Bottom of the lowest band, from local energies, in a square lattice with plane group p4

A particle in the infinite continuum has H = −∇² + V, where

V = 0.4 C₁ + 0.2 C₂ − 0.2 C₃
C₁ = cos x + cos y
C₂ = cos 2x + cos 2y
C₃ = cos(2x − y) + cos(x + 2y)

Lengths are in units of a/2π and energies of (2πħ/a)²/2m, for a square of side a. Reciprocal vectors G = (h, j) have integer entries, and |G|² = h² + j². Bound the least energy E₀, which is measured from V's mean.

Bounds are rounded outwards (lower ones down, upper ones up). Percentages come from the printed numbers.

Term by term V ≥ −(0.4×2 + 0.2×2 + 0.2×2) = −1.6, and subdividing the cell proves V ≥ v = −0.829. To improve on E₀ ≥ −0.829, write H = (∇ + ∇S)†·(∇ + ∇S) + ε, with S real and periodic. Here ε = V + ∇²S − |∇S|² is the local energy of exp(−S). The first term is nonnegative and annihilates exp(−S), so min ε ≤ E₀ ≤ max ε (Barta).

Build S from C₁, C₂ and C₃. Each symmetrized wave C below has −∇²C = tC, so its coefficient in ∇Cᵢ·∇Cⱼ is that in CᵢCⱼ times (tᵢ + tⱼ − t)/2.

wave | t | size at most
C₁ | 1 | 2
C₂ | 4 | 2
C₃ | 5 | 2
C₄ = cos x cos y | 2 | 1
C₅ = cos(2x + y) + cos(x − 2y) | 5 | 2
C₆ = cos 2x cos 2y | 8 | 1
C₇ = cos 3x + cos 3y | 9 | 2
C₈ = cos(3x + y) + cos(x − 3y) | 10 | 2
C₉ = cos(3x − y) + cos(x + 3y) | 10 | 2
C₁₀ = cos(3x + 2y) + cos(2x − 3y) | 13 | 2
C₁₁ = cos 4x + cos 4y | 16 | 2
C₁₂ = cos(4x − y) + cos(x + 4y) | 17 | 2
C₁₃ = cos(4x − 2y) + cos(2x + 4y) | 20 | 2

C₁² = 1 + 2 C₄ + (1/2) C₂, so |∇C₁|² = 1 − (1/2) C₂
C₁C₂ = (1/2) C₁ + (1/2) C₅ + (1/2) C₃ + (1/2) C₇, so ∇C₁·∇C₂ = C₁ − C₇
C₁C₃ = C₄ + (1/2) C₂ + C₆ + (1/2) C₉, so ∇C₁·∇C₃ = 2 C₄ + (1/2) C₂ − C₆ − C₉
C₂² = 1 + 2 C₆ + (1/2) C₁₁, so |∇C₂|² = 4 − 2 C₁₁
C₂C₃ = (1/2) C₁ + (1/2) C₅ + (1/2) C₁₀ + (1/2) C₁₂, so ∇C₂·∇C₃ = 2 C₁ + C₅ − C₁₀ − 2 C₁₂
C₃² = 1 + C₈ + (1/2) C₁₃, so |∇C₃|² = 5 − (5/2) C₁₃

For S = s₁C₁ + s₂C₂ + s₃C₃, ε has mean −s₁² − 4 s₂² − 5 s₃², and its terms include C₁ times 0.4 − s₁ − 2 s₁s₂ − 4 s₂s₃, C₂ times 0.2 − 4 s₂ + 0.5 s₁² − s₁s₃ and C₃ times −0.2 − 5 s₃.

The coefficients 0.4, 0.05 and −0.04 would make ∇²S cancel V. Tuned for a term-by-term estimate, S = 0.36 C₁ + 0.07 C₂ − 0.04 C₃ gives
ε = −0.1572 + 0.0008 C₁ − 0.0008 C₂ + 0.0576 C₄ + 0.0056 C₅ − 0.0288 C₆ + 0.0504 C₇ − 0.0288 C₉ − 0.0056 C₁₀ + 0.0098 C₁₁ − 0.0112 C₁₂ + 0.004 C₁₃.
The waves add up to at most 0.3204 in size, so E₀ ≥ −0.478.

Tuned for the true minimum, S = 0.27 C₁ + 0.048 C₂ − 0.037 C₃ gives
ε = −0.088961 + 0.111184 C₁ + 0.05444 C₂ − 0.015 C₃ + 0.03996 C₄ + 0.003552 C₅ − 0.01998 C₆ + 0.02592 C₇ − 0.01998 C₉ − 0.003552 C₁₀ + 0.004608 C₁₁ − 0.007104 C₁₂ + 0.0034225 C₁₃.
At (π/2, π/2), ε ≈ −0.215, and subdivision proves −0.219 ≤ ε ≤ 0.25 everywhere.

Since min ε is concave in S, it can be maximized numerically, and then proved by subdivision. The listed waves join S in order of their terms' sizes in the last ε above. The shortfall is measured from the upper end of −0.150083 ≤ E₀ ≤ −0.150082, which Ritz's method and a Schur complement give in 448 fully symmetric functions (the ground state is positive, so it has that symmetry).

waves in S | rounded coefficients of C₁, C₂, C₃ | E₀ ≥ | relative shortfall | time
C₁, C₂ and C₃ | 0.27, 0.048, −0.037 | −0.2188 | 46% | 25 ms
+ C₄, C₇ | 0.30, 0.056, −0.037 | −0.1983 | 32% | 63 ms
+ C₆, C₉, C₁₂ | 0.32, 0.060, −0.040 | −0.1713 | 14% | 94 ms
+ C₅, C₈, C₁₀, C₁₁, C₁₃ | 0.35, 0.066, −0.038 | −0.1573 | 4.8% | 0.1 s
+ 13 more from the previous row's ε | 0.35, 0.067, −0.038 | −0.15094 | 0.57% | 0.3 s

Add one wave to C₁, C₂ and C₃ and optimize again, for six of the ten others. C₄ with a rounded coefficient of 0.0095 gives E₀ ≥ −0.2138 (removing 7.3% of the shortfall), C₇ with 0.0026 gives −0.1999 (28%), C₉ with −0.0018 gives −0.2084 (15%) and C₁₁ with −0.00037 gives −0.2162 (3.8%). C₆ and C₁₂ each remove little or nothing.

Second-order perturbation theory gives −0.4²×1/1 − 0.2²×1/4 − 0.2²×1/5 ≈ −0.1780, which is provably too low, by about 19% of |E₀|.